The spin of five strongly repelling electrons on a seven-site cluster with 13 bonds

The seven sites have one orbital each, and the 13 bonds are 1–2–3–4–5, 1–3, 1–4, 1–5, 1–6, 2–4, 2–5, 2–6, 2–7 and 4–6. The Hamiltonian is H = −t Σ hᵢⱼ + U Σ nᵢ↑nᵢ↓, where hᵢⱼ = Σσ (c†ᵢσ cⱼσ + h.c.) hops along a bond. Here t = −1, so energies are in units of |t|.

This finite Hubbard model holds five electrons, and E(S) is its lowest energy with total spin S. Which spin does the ground state have at large U, and from which U on can that be proved?

Each U that suffices for the proof is rounded up, and any U up to which a trial state wins is rounded down. Ratios come from the printed numbers.

The one-electron levels are −2.23112, −1.43083, −1, 0 (twice), 0.44578 and 4.21617. The fully polarized state fills the lowest five, for an energy of −4.6620 at any U. Let T be the hopping, P project on states with no doubly occupied site, and Q = 1 − P. At U = ∞ only PTP is left.

S | multiplets in P | in Q | lowest of T | lowest of PTP
1/2 | 105 | 385 | −8.3239 | −4.3020
3/2 | 84 | 140 | −6.8931 | −4.5583
5/2 | 21 | 0 | −4.6620 | −4.6620

The sextet wins at U = ∞, and since that state feels no repulsion, its energy E* ≈ −4.6620 is an upper bound at every U. For another spin, let γ be the height of PTP above E*, and κ the depth of T below E*, so that Q(H − E*)Q ≥ U − κ. With B = QTP, the Schur complement shows that this spin lies above E* once U > κ + ‖B(PTP − E*)⁻¹B†‖, and more crudely once U > κ + ‖B‖²/γ. For S = 3/2 the crude value is about 2.2311 + 20.90/0.1037. Keeping all of QHQ gives the exact U at which the spin passes E*. Each value is rounded up and verified (0.2 s in all), and covers every larger U.

S | κ | γ | ‖B‖² | U that suffices: crude | with the resolvent | with all of QHQ
1/2 | 3.6619 | 0.3600 | 24.02 | 70.4 | 22.4 | 16.7
3/2 | 2.2311 | 0.1037 | 20.90 | 204 | 49.1 | 44.8

So the ground state is a sextet for every U ≥ 44.8. The crude test asks for 4.6 times that, and the resolvent for 1.10 times. A trial state with S = 3/2 beats E* at U = 44.7 and below. Uncertified values of E(S) − E*, for the spins that depend on U, are:

U | S = 1/2 | S = 3/2
1 | −2.815 | −1.716
2 | −2.164 | −1.330
5 | −1.051 | −0.704
10 | −0.350 | −0.341
20 | 0.096 | −0.126
50 | 0.263 | 0.011
100 | 0.313 | 0.057

Other electron numbers N < 7 go the same way. Near ties at U = ∞ are left undecided.

N | E* | other S | κ | γ | ‖B‖² | U with the resolvent | with all of QHQ
2 | −3.7638 (S = 0) | 1 | −0.1019 | 0.1019 | 0.00 | 0 | 0
3 | −4.9043 (S = 1/2) | 3/2 | −0.2424 | 0.2424 | 0.00 | 0 | 0
4 | −4.9080 (S = 1) | 0 | 2.4159 | 0.1869 | 22.38 | 23.9 | 19
4 | the same | 2 | −0.2461 | 0.2461 | 0.00 | 0 | 0
6 | −4.216 (S = 2 or 3, within 0.01) | – | – | – | – | – | –